Is there a gap in a qutrit chain with the moves 01 ↔ 10, 02 ↔ 20 and 11 ↔ 21?

Each site of an infinite chain has the states |0⟩, |1⟩, |2⟩, and H = Σhᵢ, where hᵢ acts on 2 consecutive sites as 2P₁ + 3P₂ + 2P₃ + P₄, with orthogonal projectors on
P₁: 3|01⟩ − |10⟩
P₂: 3|02⟩ − 2|20⟩
P₃: |11⟩ − 2|21⟩
P₄: |22⟩
Bound Δ, the infimum of the positive spectrum over all finite defects and domain walls between zero-energy states.

All bounds are rounded outwards (lower ones down, upper ones up). The percentage width comes from the printed bounds, as does the percentage after “at least”, which is rounded down.

The moves conserve the count N(1) + N(2). Up to period 3, the repeating pattern on which no term acts is 0.

Upper bounds. H maps a finite defect in such patterns only to other shapes and positions of it, and any positive level among these is at least Δ (z is the Bloch phase per step, tried at ±1). A search of hundreds of defects for low levels gave these examples:
- …000 1 000… only hops, in steps of 1. On it 5H = 10 − 3z − 3z⁻¹. At z = 1 this is 4/5.
- …000 2 000… only hops, in steps of 1. On it 13H = 39 − 18z − 18z⁻¹. At z = 1 this is 3/13.

On 3 sites, h₁+h₂ splits the strings on which it acts into connected classes:
001 010 100: [[9,−3,0], [−3,10,−3], [0,−3,1]]/5, eigenvalues 0, 7/5, 13/5
002 020 200: [[27,−18,0], [−18,39,−18], [0,−18,12]]/13, eigenvalues 0, 21/13, 57/13
011 021 101 110 201 210: [[143,−52,−39,0,0,0], [−52,239,0,0,−90,0], [−39,0,130,−39,0,0], [0,0,−39,39,0,−52], [0,−90,0,0,177,−39], [0,0,0,−52,−39,117]]/65, eigenvalues 0.00143, 1.29, 1.51, 2.54, …
012 102 120: [[117,−39,0], [−39,148,−90], [0,−90,60]]/65, characteristic polynomial x(65x² − 325x + 363), eigenvalues 0, 1.68, 3.32
022 202 220: [[40,−18,0], [−18,39,−18], [0,−18,25]]/13, characteristic polynomial 169x³ − 1352x² + 2887x − 1380, eigenvalues 0.671, 2.54, 4.79
111 121 211 221: [[4,−4,−4,0], [−4,8,0,0], [−4,0,10,−4], [0,0,−4,13]]/5, characteristic polynomial 125x⁴ − 875x³ + 1950x² − 1400x + 32, eigenvalues 0.0236, 1.50, 2.21, 3.27
112 212: [[2,−4], [−4,8]]/5, eigenvalues 0, 2
122: 1
222: 2

Lower bounds. Let εₘ be the least nonzero level of m consecutive terms with open ends. Terms more than 1 apart commute, so their products are ≥ 0, and ‖h‖ ≤ 3. Squaring the block and adding its translates, as Knabe did, then gives Δ ≥ (mεₘ − 3)/(m − 1), which no length below makes positive. More flexibly, a semidefinite program makes Σᵢⱼhᵢhⱼ/(m − |i − j|) − γΣhᵢ/m + Y⊗1 − 1⊗Y ≥ 0 on the block, where Y acts on the excited states of m − 1 terms, within each class of strings that they connect. Over all translates Y cancels and only distant products are missing, so H² ≥ γH and Δ ≥ γ.
m | largest matrix | εₘ ≥ | in the class of | unknowns in Y | γ | seconds
2 | 6 | 0.00142 | 011 | 4 | fails (≈ −1.0) | 0.02
3 | 16 | 0.000480 | 0112 | 49 | 0.0696 | 0.07
4 | 40 | 0.000617 | 00112 | 369 | 0.124 | 0.2
5 | 120 | 0.000668 | 000112 | 2772 | 0.162 | 9
6 | 336 | 0.000688 | 0000112 | – | not run | 0.5

What mattered at m = 4. Each version of that inequality is limited by a worst block state (uncertified), whose products at distance 0, 1, … add up to about the best γ, in units of its energy. With Y = 0 it has 42, 57, 1, ≈0% of its energy on successive terms, whereas Y forces equal shares.
version | % of its energy in the leading parts of h | products by distance | γ
Y = 0 | P₃: 40, P₂: 35, P₁: 25 | 2.350, −3.138, 0.020, 0.001 | none
no products beyond distance 1 | P₄: 52, P₃: 48 | 1.477, −1.548 | none
full | P₄: 54, P₃: 46 | 1.459, −1.494, 0.137, 0.022 | 0.124

So 0.162 ≤ Δ ≤ 3/13, a width of 30% of the upper bound. The level ε₆ ≤ 0.000689, with 40, 58, 2, <1, ≈0, ≈0% of its energy on successive terms, lies at least 99% below Δ: the ends put it inside the bulk gap.